The mixture A₆B₂ in a two-dimensional trap, with Gaussian forces

Six bosons A of mass 1 and two bosons B of mass 2 move in ℝ², each with p²/2m + ½mx² (ħ = ω = 1). A pair at distance r has V = 0.4 exp(−r²/2.25) for AA, V = −0.2 exp(−r²/2.25) for AB and V = −0.2 exp(−r²/2.25) for BB. E is the ground-state energy.

Bounds, including those on the pairs' levels, are rounded outwards (lower ones down, upper ones up). The gap and percentages come from the printed numbers.

The total mass is 6 + 4 = 10. Post's identity makes H − 1 a sum of pair terms ½wp² + ½kr² + V, with k = mm′/10 and w = (m + m′)²/(10mm′). Bazley's projection certifies their levels.
pair | number | k | w | √(wk) | first order | level ≥
AA | 15 | 1/10 | 2/5 | 0.2000 | 0.2000 + 0.2118 | 0.3804
AB | 12 | 1/5 | 9/20 | 0.3000 | 0.3000 − 0.1200 | 0.1760
BB | 1 | 2/5 | 2/5 | 0.4000 | 0.4000 − 0.1385 | 0.2592
So E ≥ 1 + 15 × 0.3804 + 12 × 0.1760 + 0.2592 = 9.0772.

The internal kinetic energy of A₆ and B₂ can be reshared, since any normalized mix of pᵢ − P/N, pⱼ − P′/N′ and two species' relative momentum is conjugate to r, with P and P′ their total momenta. A share s from N bosons of total mass M gives like pairs w = 4s/M, and n unlike pairs √w = Σ√(s(N − 1)²/Mn) + √((M + M′)²/10MM′n). A gives 0.28 (was 3/5) to AA and 0.72 (was 2/5) to AB; B gives 0.61 (was 3/5) to AB and 0.39 (was 2/5) to BB (0.31 s to optimize).
pair | w, rounded down | √(wk) | first order | level ≥
AA | 0.28 × 2/3 ≥ 0.18666 | 0.1366 | 0.1366 + 0.2489 | 0.3412
AB | [√(0.72 × 25/72) + √(0.61 × 1/48) + √(5/144)]² ≥ 0.63851 | 0.3574 | 0.3574 − 0.1115 | 0.2422
BB | 0.39 × 1 ≥ 0.39000 | 0.3950 | 0.3950 − 0.1390 | 0.2537
Now E ≥ 1 + 15 × 0.3412 + 12 × 0.2422 + 0.2537 = 9.2781.

From above take exp(−½Σar²), with a = 0.057 for AA, 0.23 for AB and 0.44 for BB. A pair has ⟨r²⟩ = R and ⟨exp(−r²/2.25)⟩ = (1 + R/2.25)^(−1), where R is its resistance in a network of conductances a. Modes within A have stiffness 6 × 0.057 + 2 × 0.23 = 0.802 and within B have stiffness 6 × 0.23 + 2 × 0.44 = 2.26. Energies are rounded up.
pair | R | (1/2)a(1/m + 1/m′) | (1/2)kR | ⟨V⟩ | all such pairs
AA | 2/0.802 ≈ 2.4938 | 0.05700 | 0.12469 | 0.18973 | 5.57130
AB | (5/6)/0.802 + (1/2)/2.26 + 1/2.760 ≈ 1.62263 | 0.17250 | 0.16227 | −0.11620 | 2.62284
BB | 2/2.26 ≈ 0.8850 | 0.22000 | 0.17700 | −0.14354 | 0.25346
With the centre of mass, E ≤ 9.4476.

So 9.2781 ≤ E ≤ 9.4476. The gap 0.1695 is 3.9% of the trial state's Σ|⟨V⟩| = 4.38, and resharing closed 54% of Post's. Gaussians of the unrounded widths overshoot the reshared levels by totals of 0.1597 for AA, 0.0075 for AB and 0.0001 for BB, leaving 0.0022 for the trial state's extra kinetic energy and rounding. Repulsion wins, as E is above the free 8.

Changing only AB gives:
V for AB | A's share to AB | Post | reshared | upper
0.2 exp(−r²/2.25) | 0.56 | 11.951 | 11.996 | 12.131
−0.1 exp(−r²/2.25) | 0.69 | 9.832 | 9.982 | 10.139
−0.4 exp(−r²/2.25) | 0.78 | 7.506 | 7.827 | 8.032